A strict-correlation bound on the ground state of three electrons hopping on 11 sites of a simple cubic lattice

A finite lattice model has three spin-polarized electrons, at most one per site. The sites are A (1,1,0), B (2,1,0), C (1,0,1), D (0,1,1), E (1,1,1), F (2,1,1), G (1,2,1), H (2,2,1), J (1,2,2), K (2,2,2), L (1,2,3). The softened Coulomb pair energy 240/(r + 1) is rounded to w = 120, 99, 88, 80, 74, 70, 63, 58, 56 at squared distances r² = 1, 2, 3, 4, 5, 6, 8, 10, 11. A neutralizing background, −(3/11)Σ_j w_ij, gives the rounded site energies v = A −253, B −242, C −236, D −238, E −289, F −271, G −274, H −264, J −260, K −248, L −208. With n_i counting the particles on site i, the Hamiltonian is Ĥ = T + Σ v_i n_i + W, where W is the total repulsion and T hops with amplitude −t = −10 along the bonds AB, AE, BF, CE, DE, EF, EG, FH, GH, GJ, HK, JK, JL. E₀ is its lowest eigenvalue.

Bounds are rounded outwards (lower ones down, upper ones up). Gaps come from the printed numbers.

The pair energies are
    B  C  D   E   F   G   H   J   K   L
A 120 99 99 120  99  99  88  74  70  58
B     88 74  99 120  88  99  70  74  56
C        99 120  99  80  74  74  70  63
D           120  80  99  74  88  70  70
E               120 120  99  99  88  74
F                    99 120  88  99  70
G                       120 120  99  80
H                            99 120  74
J                               120 120
K                                    99

Upper bounds. Without hopping, a best configuration (list of occupied sites) is AFJ, with repulsion 99 + 74 + 88 = 261 and site energy −784, so E₀ ≤ −523. A trial vector from diagonalizing 165 states gives E₀ ≤ −561.81, with ⟨n⟩ = A 0.12, B 0.45, C 0.11, D 0.15, E 0.63, F 0.34, G 0.13, H 0.18, J 0.58, K 0.22, L 0.10 (rounding makes them total 3.01). Gaps are relative to the 38.81 that hopping gains.

Lower bounds. For any potential u, Ĥ = (T + Σ (v_i + u_i) n_i) + (W − Σ u_i n_i). The first part describes free fermions, and is at least the sum of its lowest filled levels, which are rounded down here. The second is classical, and is at least its minimum over the 165 configurations.
1. Take u = 0. The filled levels sum to −303.14 − 282.16 − 275.95 = −861.25. The classical minimum is 200, at BDL. So E₀ ≥ −661.25 (gap 256%).
2. Take u = −v, which leaves bare hopping. The filled levels sum to −28.03 − 18.48 − 10.71 = −57.22. The classical minimum is 261 − 784 = −523, at AFJ (tied with BEJ). So E₀ ≥ −580.22 (gap 47%).
3. Take the mean field of the trial occupations, Σ_{j≠i} w_ij ⟨n_j⟩, rounded and shifted: u = (56, 4, 38, 33, 23, 53, 79, 58, 0, 37, 9). The filled levels sum to −273.81 − 264.75 − 243.35 = −781.91. The classical minimum is 237 − 144 = 93, at AGL. So E₀ ≥ −688.91 (gap 327%).
4. Maximize over u, which is Kohn–Sham theory with the strictly correlated functional, and round: u = (46, 35, 35, 40, 84, 66, 72, 63, 49, 42, 0). The filled levels sum to −232.74 − 225.65 − 214.60 = −672.99. The classical minimum is 261 − 161 = 100, at AFJ (tied with BEJ, BEK, CGK, CHJ, DFG and EHL). So E₀ ≥ −572.99 (gap 29%).

Before u is rounded, mixtures of the free ground states and of the classical minima share one density, A 0.20, B 0.39, C 0.15, D 0.11, E 0.54, F 0.31, G 0.20, H 0.22, J 0.47, K 0.27, L 0.15 (uncertified; rounding makes them total 3.01). The determinant of the filled levels is itself a trial state, with energy at most −556.4. The gap of 11.18 has two sources: the trial vector lies 2.85 above step 4's sum of levels and 8.33 above its classical minimum. Eight of the vector's likeliest configurations are
configuration | repulsion W | Σu | W − Σu above its minimum | probability
BEJ | 99 + 70 + 99 = 268 | 168 | 0 | 0.170
EFJ | 120 + 99 + 88 = 307 | 199 | 8 | 0.116
BEK | 99 + 74 + 88 = 261 | 161 | 0 | 0.079
EHJ | 99 + 99 + 99 = 297 | 196 | 1 | 0.057
DFJ | 80 + 88 + 88 = 256 | 155 | 1 | 0.036
EFK | 120 + 88 + 99 = 307 | 192 | 15 | 0.031
BDJ | 74 + 70 + 88 = 232 | 124 | 8 | 0.030
BEL | 99 + 56 + 74 = 229 | 119 | 10 | 0.024

Changing the hopping, with u optimized anew and each gap relative to that hopping's gain:
t | E₀ ≥, with u = 0 | E₀ ≥, best u | E₀ ≤ | gap
2 | −635.6 | −530.08 | −525.72 | 160%
8 | −653.1 | −561.79 | −551.44 | 36%
10 | −661.3 | −572.99 | −561.81 | 29%
20 | −709.3 | −629.59 | −616.37 | 14%
80 | −1041.4 | −972.10 | −956.84 | 3.5%
200 | −1724.9 | −1658.34 | −1642.62 | 1.4%